Bose–Bose mixture on the stacked kagome lattice at filling 1/4 + 1/4

Each site of the infinite stacked kagome lattice (kagome layers directly above one another) holds any number of bosons a and b, with n = n_a + n_b. A site has 4 in-plane bonds and 2 interlayer bonds.
H = −Σ_in-plane K_ij − 2 Σ_interlayer K_ij + Σ u_i, with K_ij = a_i†a_j + ½b_i†b_j + h.c. and u = 8n_a(n_a − 1) + 8n_b(n_b − 1) + 8n_a n_b.
Bound e, the lowest energy per site at mean density ⟨n_a⟩ = 1/4 and ⟨n_b⟩ = 1/4.

Bounds and percentage ranges are rounded outwards (lower ends down, upper ends up). Gaps and other percentages come from the printed numbers.

Anderson's bound writes H as a sum of overlapping cluster Hamiltonians h, each at least its lowest level. A chemical potential handles the density: replacing u by v = u + 5n_a + n_b shifts e by 1.5. Each h conserves N = Σ n, so small N can be diagonalized (levels at or near the minimum are rounded down, to certified floors). For the tail of large N, h is bounded by a sum of one-site floors, since K_ij ≤ κ_i + κ_j with κ = n_a + ½n_b, and minimizing over the composition gives u ≥ 6n² − 8n.
An in-plane bond has h = −K₁₂ + (1/8)(v₁ + v₂). On |a, b⟩, |ab, 0⟩ (symmetrized) it is [3/4, −3/2; −3/2, 7/4]. For N = 0…3 the lowest levels, with their (N_a, N_b), are 0, −0.3751 (1, 0), −0.331 (1, 1), 0.426 (1, 2). For whole n the floor is 0.75n² − 1.375n ≥ n − 1.75 on each end, so h ≥ N − 3.5, which is at least 0.5 from N = 4 on.
An interlayer bond has 2 times the h of an in-plane bond.
So e ≥ −1.5 + 2 × (−0.3751) − 0.7502 ≥ −3.001.

Trial states bound e from above. The best Gutzwiller product of one-site states that was found has probabilities P(0), P(1), … ≈ 0.540, 0.421, 0.038, 0.001, <0.001, … with |⟨a⟩| = 0.47 and |⟨b⟩| = 0.46. From its unrounded amplitudes, on-site energy 0.428 and hopping −2.646 give e ≤ −2.218. Products of clusters of 2 sites, holding 1/2 of the interlayer bonds, give −2.233. Those of 3 sites, holding 2/3 of the interlayer bonds, give −2.238.

In the table, a cluster's bonds first have equal weights within a class, each with its share of its ends. Then each u, n_a, n_b and bond gets its own weight. The chemical potential is optimized for every entry. Sectors up to the listed N (lower for a row's smaller clusters) are certified one by one, on symmetric states, which hold the lowest level by Perron–Frobenius. Gaps from the reweighted bounds to −2.238 are relative to T = 2.65, the size of the hopping energy in the cluster product.
clusters | sites | N ≤ | states in the largest sector | e ≥ (equal) | e ≥ (reweighted) | gap | seconds
bonds | 2, 2 | 18 | 50 | −3.001 | −3.001 | 29% | 1
pairs of adjacent bonds of one class | 3, 3 | 7 | 78 | −2.681 | −2.680 | 17% | 0.3
triangles + interlayer bonds | 3, 2 | 7 | 28 | −2.834 | −2.742 | 19% | 0.1
4-rings | 4 | 8 | 313 | −2.659 | −2.659 | 16% | 0.2

At the optimum the 4-site cluster has N = 2, and P(n) ≈ 0.528, 0.444, 0.028, <0.001, …, against 0.538, 0.424, 0.037, 0.001, <0.001, … in the cluster product. Thus −2.659 ≤ e ≤ −2.238, and the Gutzwiller bound is too high by 0.75% to 17% of T.

With the hopping scaled by s, using reweighted 4-rings:
s | e ≥ | Gutzwiller e ≤
1/4 | −0.588 | −0.431
1/2 | −1.248 | −0.966
3/4 | −1.944 | −1.571
5/4 | −3.384 | −2.890
3/2 | −4.116 | −3.579
2 | −5.591 | −4.989
As e is concave in s, the true hopping energy at s = 1 is at least (−5.591 + 2.238)/1 = −3.353 and at most (−2.238 + 0.588)/0.75 = −2.2.